Free energy of the Blume–Capel model on the square–octagon lattice with two types of bond

The infinite square–octagon lattice has sites A, B, C and D in each cell (x,y). With a bare letter meaning cell 0, the bonds of type 1 are the translates of A–B, A–C, B–D and C–D; those of type 2 are the translates of A–D(0,−1) and B–C(−1,0). Each site has a spin σ = +1, 0 or −1. The Boltzmann weight has a factor (5/3)^(σᵢσⱼ) for each bond of type 1 and (1/2)^(σᵢσⱼ) for each bond of type 2. Z sums these weights on a box of N sites with free boundaries. Bound p = lim (ln Z)/N, which is −βf per site.

Bounds are rounded outwards (lower ones down, upper ones up). Gaps and percentages come from the printed numbers.

Label sublattices by x + y mod 2, and give the states +, 0, − independent probabilities (1/10, 1/4, 13/20) on A₀, B₀, C₀ and D₀; (13/20, 1/4, 1/10) on A₁, B₁, C₁ and D₁. By Gibbs–Bogoliubov, p is at least any state's entropy plus its mean log weight, here 0.85684 + 0.30250 ln(5/3) − 0.15125 ln(1/2), so p ≥ 1.1162.

Order the sites by y, then x, then letter, and write the weight as a product of one factor W per site, which depends on that site and on a few earlier ones, its shield. Summing over the last site turns its W into a number R(shield), and so on backwards, so each site multiplies Z by between min R and max R. Moving a positive factor from some sites in one W to their translates in another leaves p unchanged, and can make R more even. Each site is numbered 0, and its shield 1, 2, … is the first k of its list, but always includes those before the semicolon, with which it interacts.
A: D(0,−1); C(−1,0), D(1,−1), D(−1,0), D(2,−1), D(3,−1)
B: A, C(−1,0); D(1,−1), D(−1,0), D(2,−1), D(−2,0)
C: A; B, D(1,−1), D(2,−1), D(−1,0), D(3,−1)
D: C, B; D(−1,0), D(−2,0), D(1,−1), D(2,−1)
Shield states are listed up to reversing all spins.

With nothing moved, only the sites that interact with site 0 matter.
A: W = (1/2)^(σ₀σ₁), so R(+) = 1/2 + 1 + 2 = 7/2, R(0) = 3.
B: W = (5/3)^(σ₀σ₁) · (1/2)^(σ₀σ₂), so R(++) = 5/6 + 1 + 6/5 = 91/30, R(+0) = 5/3 + 1 + 3/5 = 49/15, R(+−) = 10/3 + 1 + 3/10 = 139/30, R(0+) = 1/2 + 1 + 2 = 7/2, R(00) = 3.
C: W = (5/3)^(σ₀σ₁), so R(+) = 5/3 + 1 + 3/5 = 49/15, R(0) = 3.
D: W = (5/3)^(σ₀σ₁ + σ₀σ₂), so R(++) = 25/9 + 1 + 9/25 = 931/225, R(+0) = R(0+) = 5/3 + 1 + 3/5 = 49/15, R(+−) = R(00) = 3.
Hence 3 × 3 × 3 × 3 ≤ e^(4p) ≤ 7/2 × 139/30 × 49/15 × 931/225, and 1.098 ≤ p ≤ 1.348.

At k = 1, move factors from 1 of A to 0 of D and 1 of C to 0 of A.
A: W = (1/2)^(σ₀σ₁) · (5/6)^(σ₁²) · (9/8)^(σ₀²), so R(+) = 15/32 + 5/6 + 15/8 = 305/96, R(0) = 2×9/8 + 1 = 13/4.
B: W = (5/3)^(σ₀σ₁) · (1/2)^(σ₀σ₂), so R(++) = 5/6 + 1 + 6/5 = 91/30, R(+0) = 5/3 + 1 + 3/5 = 49/15, R(+−) = 10/3 + 1 + 3/10 = 139/30, R(0+) = 1/2 + 1 + 2 = 7/2, R(00) = 3.
C: W = (5/3)^(σ₀σ₁) · (8/9)^(σ₁²), so R(+) = 40/27 + 8/9 + 8/15 = 392/135, R(0) = 3.
D: W = (5/3)^(σ₀σ₁ + σ₀σ₂) · (6/5)^(σ₀²), so R(++) = 10/3 + 1 + 54/125 = 1787/375, R(+0) = R(0+) = 2 + 1 + 18/25 = 93/25, R(+−) = R(00) = 2×6/5 + 1 = 17/5.
Hence 305/96 × 3 × 392/135 × 17/5 ≤ e^(4p) ≤ 13/4 × 139/30 × 3 × 1787/375, and 1.136 ≤ p ≤ 1.343.

At k = 2, move factors from 1 of B to 0 of A; 2 of B to 0 of C; 1 of C to 0 of A; 2 of D to 0 of B; 1 of D to 0 of C; 1,2 of B to 0,2 of A; 1,2 of C to 1,0 of B and 1,2 of D to 0,2 of C.
A: W = (1/2)^(σ₀σ₁) · (11/10)^(σ₀²) · (23/21)^(σ₀²) · (19/24)^(σ₀σ₂), so R(++) = 0.47688 + 1 + 3.04361 ≈ 4.520, R(+0) = 0.602 + 1 + 2.410 = 4.012, R(+−) = 0.7609 + 1 + 1.9075 ≈ 3.668, R(0+) = 0.954 + 1 + 1.522 = 3.476, R(00) = 2×1.205 + 1 = 3.410.
B: W = (5/3)^(σ₀σ₁) · (1/2)^(σ₀σ₂) · (10/11)^(σ₁²) · (13/15)^(σ₂²) · (13/12)^(σ₀²) · (24/19)^(σ₁σ₂) · (18/17)^(σ₀σ₁), so R(++) = 0.951 + 0.995 + 1.222 = 3.168, R(+0) = 1.738 + 0.909 + 0.558 = 3.205, R(+−) = 2.385 + 0.624 + 0.191 = 3.200, R(0+) = 0.469 + 0.867 + 1.878 = 3.214, R(00) = 2×1.0833 + 1 ≈ 3.167.
C: W = (5/3)^(σ₀σ₁) · (15/13)^(σ₀²) · (21/23)^(σ₁²) · (13/12)^(σ₀²) · (17/18)^(σ₁σ₂) · (20/17)^(σ₀σ₂), so R(++) = 2.114 + 0.862 + 0.550 = 3.526, R(+0) = R(00) = 1.902 + 0.913 + 0.685 = 3.500, R(+−) = 1.712 + 0.967 + 0.853 = 3.532, R(0+) = 1.4706 + 1 + 1.0625 ≈ 3.533.
D: W = (5/3)^(σ₀σ₁ + σ₀σ₂) · (12/13)^(σ₁² + σ₂²) · (17/20)^(σ₁σ₂), so R(++) = 2.012 + 0.724 + 0.261 = 2.997, R(+0) = R(0+) = 1.538 + 0.923 + 0.554 = 3.015, R(+−) = 3×1.0024 ≈ 3.007, R(00) = 3 = 3.000.
Hence, rounding outwards, 3.409 × 3.166 × 3.500 × 2.996 ≤ e^(4p) ≤ 4.521 × 3.214 × 3.534 × 3.016, and 1.182 ≤ p ≤ 1.261.

Next, arbitrary moved factors are optimized for each side separately, the lower one by a local search. The upper bound is then the Markov entropy decomposition, which replaces the entropy per site by that of a site given its shield. Gaps are relative to Δ = p − 1.0986, the gain over uniformly random states, which is 0.122 at the midpoint of the best bounds.
k | shield states | p ≥ | p ≤ | gap/Δ | time
1 | 14 | 1.143 | 1.283 | 115% | 0.1 s
2 | 20 | 1.199 | 1.240 | 34% | 0.1 s
3 | 56 | 1.2171 | 1.2234 | 5.2% | 0.1 s
4 | 164 | 1.2186 | 1.2223 | 3.0% | 0.2 s
5 | 488 | 1.21998 | 1.22077 | 0.65% | 0.4 s
6 | 1,460 | 1.22019 | 1.22057 | 0.31% | 2 s

The Bethe approximation, 1.2164, lies 3.1% of Δ below the best lower bound. At k = 5, the upper bound is 1.348 with nothing moved, 1.2825 with one-site factors, 1.22114 with pairs and 1.22077 with triples, as with all factors.

The local distribution that attains the k = 6 upper bound has, uncertified, ⟨σᵢσⱼ⟩ = 0.291 on type 1, ⟨σᵢσⱼ⟩ = −0.341 on type 2 and ⟨σᵢ²⟩ = 0.744, against 0.303, −0.303 and 0.750 in the product state. With an added weight w^(σᵢ²) for each site, w = 20/21 gives p ≤ 1.18453 and w = 21/20 gives p ≤ 1.25711. As p is convex in ln w, with slope ⟨σᵢ²⟩, chords to p ≥ 1.22019 prove 0.730 ≤ ⟨σᵢ²⟩ ≤ 0.757, averaged over sites.